Weighted clusters for the spin-1/2 Heisenberg model on the line graph of the quartz net, J = (1, 1, 1)

Spins 1/2 sit on the infinite line graph of the quartz net (a site on each of its bonds, with two sites joined if those bonds meet). Its 3D cell has six sites (A1 to A6), and A6(1,0,1) is A6 shifted by (1,0,1) cells. Each cell's 18 bonds form three symmetry classes:
class 1, J₁ = 1: A1–A5, A1–A6(1,0,1), A2–A3, A2–A4, A3–A4(0,0,−1), A5–A6(1,0,0) (making chains)
class 2, J₂ = 1: A1–A4, A1–A4(1,1,0), A2–A5, A2–A5(−1,0,0), A3–A6, A3–A6(0,−1,0) (making chains)
class 3, J₃ = 1: A1–A2, A1–A3(1,1,1), A2–A6, A3–A5(−1,0,0), A4–A5, A4–A6(0,−1,1) (making chains)
H = Σ J Sᵢ·Sⱼ counts each bond once, with ħ = 1. Bound the ground-state energy per site, e.

Bounds are rounded outwards (lower ones down, upper ones up), and a tiny safety margin can shift even round values. Gaps and percentages come from the printed numbers.

Let c₁, c₂, c₃ be the means of ⟨S·S⟩ over each class. Then e = c₁ + c₂ + c₃. Adding angular momenta shows c₁ + c₂ + c₃ ≥ −3/4 on a triangle (A1, A2, A4). Multiplying by 1 gives e ≥ −0.7500.

Any state bounds e from above. These repeat a unit along the given cell vectors, perhaps with commuting or disjoint gates on top, so that interval arithmetic can evaluate them on the infinite lattice.
optimized unit | repeated by | e ≤
six unentangled spins | (1,0,0) (0,1,0) (0,0,1) | −0.25 + 10⁻⁶
six spins with 18 commuting gates exp(−iθSᶻSᶻ), one a bond, in local axes | (1,0,0) (0,1,0) (0,0,1) | −0.4331
one 14-site and one 10-site cluster | (2,2,0) (1,0,1) (0,1,1) | −0.4048
one 16-site and one 8-site cluster joined by five 4-site gates | (1,2,0) (1,1,−2) (1,0,0) | −0.4637

For Anderson's cluster bound, spread one cell's total couplings, 6 for c₁, 6 for c₂ and 6 for c₃, over the matching terms in a cluster, to make an operator W. Averaged over its symmetry copies, ⟨W⟩ = 6e in the ground state, so e ≥ λ/6 for its lowest eigenvalue λ. The weights can be tuned, and other terms added with weights that cancel over equivalent places, since neither changes that average. These are six of 48 clusters tried with tuned weights, each the best trade-off of bound and simplicity in its size range, except IV, picked as a weaker contrast:
I, a tetrahedron: A1, A2, A4, A5
II, a triangle with five of its ten neighbours: A1, A2, A4, A5, A3(0,0,1), A1(−1,−1,0), A6(0,−1,1), A3
III, a class-2 bond with its eight neighbours: A1, A4, A3(0,0,1), A6(1,0,1), A6(0,−1,1), A3(1,1,1), A1(−1,−1,0), A4(1,1,0), A2, A5
IV, a hexagon with four of its twelve neighbours: A1, A4, A3(0,0,1), A2(0,0,1), A5(0,0,1), A6(1,0,1), A2, A5, A1(0,0,1), A4(0,0,1)
V, A1 with its six neighbours and six further sites: A1, A5, A6(1,0,1), A4, A4(1,1,0), A2, A3(1,1,1), A5(0,0,1), A6(1,0,0), A2(1,0,0), A3(1,0,1), A3(1,0,0), A2(1,0,1)
VI, a tetrahedron with its twelve neighbours: A1, A2, A4, A5, A3, A3(0,0,1), A6(1,0,0), A6(1,0,1), A2(1,0,0), A5(−1,0,0), A1(−1,−1,0), A4(1,1,0), A6, A3(1,0,0), A6(0,−1,1), A3(1,1,1)

The table has certified lower bounds on e, with the number of free weights in brackets. The gap is from a row's best bound to the best trial state's energy, relative to that energy's magnitude, 0.4637.
cluster | sites | bonds by class | equal weights | tuned weights | added pair terms | added four-site terms | gap | seconds
I | 4 | 2+2+2 | −0.7501 | none free | none free | none free | 62% | <0.1
II | 8 | 5+4+4 | −0.7195 | −0.5626 (10) | −0.5626 (16) | −0.5626 (82) | 21% | 0.2
III | 10 | 6+6+6 | −0.6444 | −0.5625 (7) | −0.5625 (10) | −0.5623 (58) | 21% | 0.4
IV | 10 | 8+4+4 | −0.9598 | −0.7501 (2) | −0.7501 (3) | none free | 62% | 0.1
V | 13 | 8+8+8 | −0.6160 | −0.5573 (9) | −0.5569 (25) | not run | 20% | 3
VI | 16 | 10+10+10 | −0.6413 | −0.5601 (6) | −0.5601 (9) | not run | 21% | 12
On V, tuned weights close 39% of the gap from −0.6160 and added pair terms 0.26%. The 8 sites of II beat the 10 of IV by 0.1875.

Number the sites of V from 1 to 13. Each row's terms share its weight evenly.
for | terms | equal weight | mean in a ground state of that W | tuned weight
c₁ | 1–2, 1–3 | 1.5 | −0.384 | 2.942
c₁ | 2–9, 3–8 | 1.5 | −0.200 | 1.447
c₁ | 4–6, 5–7 | 1.5 | −0.750 | 1.11
c₁ | 10–12, 11–13 | 1.5 | −0.259 | 0.501
c₂ | 1–4, 1–5 | 1.5 | 0.000 | 2.045
c₂ | 2–6, 3–7 | 1.5 | 0.000 | 1.988
c₂ | 2–10, 3–11 | 1.5 | −0.147 | 1.495
c₂ | 8–13, 9–12 | 1.5 | −0.191 | 0.472
c₃ | 1–6, 1–7 | 1.5 | 0.000 | 2.044
c₃ | 2–4, 3–5 | 1.5 | 0.000 | 1.989
c₃ | 2–12, 3–13 | 1.5 | −0.232 | 1.495
c₃ | 8–11, 9–10 | 1.5 | −0.300 | 0.472
Equal weights let c₁ be −0.750 on 4–6 but −0.200 on the equivalent 2–9. Tuning gives these two terms the weights 0.56 and 0.72, and both means become −0.113 in a mixture of the tuned W's lowest states. For total Sᶻ = 3/2, 5/2, 7/2, 9/2, 11/2, W's lowest levels are −3.3434, −3.3434, −3.3434, −2.3340, 0.1374, and no other sector goes below the least of them. With these rounded weights, interval Cholesky factorization proves W ≥ −3.3434, so e ≥ −0.5573.

That optimum still tells apart operators that the lattice makes equivalent. Added terms equalize the set below, the best of up to four tried, using two of the 16 further free weights.
added terms | mean beforehand | weight
S·S on 1–8, 1–9 | −0.045 | −0.024
S·S on 2–3 | −0.008 | 0.0215
S·S on 10–11 | 0.034 | 0.0025
The twelve earlier weights are now 2.9372, 1.4526, 1.0785, 0.5317, 1.973, 2.004, 1.5536, 0.4694, 1.9758, 2.004, 1.5453, 0.4749. With this rounding, W ≥ −3.3426, so e ≥ −0.5571, a gain of 0.0002. The table's −0.5569 comes from a separate certificate, with all 25 free weights tuned to seven decimals.

The best lower bound is the table's entry for V with added pair terms, whose certificate isn't printed. So −0.5569 ≤ e ≤ −0.4637, which is 0.2137 to 0.3069 below the unentangled state's −0.25. Diagonalizing 18 sites with periods (1,1,−1) (1,0,1) (0,1,1) gives an uncertified −0.5120.
uncertified mean | optimum of cluster V | best trial state | difference × coefficient in e
c₁ | −0.0985 | −0.2354 | −0.1369
c₂ | −0.2277 | −0.2366 | −0.0089
c₃ | −0.2306 | 0.0083 | 0.2389
The last column adds up to 0.0931, which differs from cluster V's gap of 0.0932 owing to rounding.

Retuning cluster V, without added terms, at other values of J₂ gives these bounds, beside its uncertified means:
J₂ | e ≥ | c₁ | c₂ | c₃
0.25 | −0.6645 | −0.34 | 0.22 | −0.38
0.5 | −0.6117 | −0.33 | 0.20 | −0.38
0.75 | −0.5651 | −0.30 | 0.16 | −0.38
1.25 | −0.6549 | −0.04 | −0.45 | −0.05
1.5 | −0.7715 | −0.03 | −0.48 | −0.03
2 | −1.0142 | −0.02 | −0.49 | −0.01
Used as a trial state at another J₂, the original ground state has energy e + (c₂)(J₂ − 1), which can't be below that row's bound. Since e ≤ −0.4637, J₂ = 2 gives c₂ ≥ (−1.0142 + 0.4637)/1 ≥ −0.551.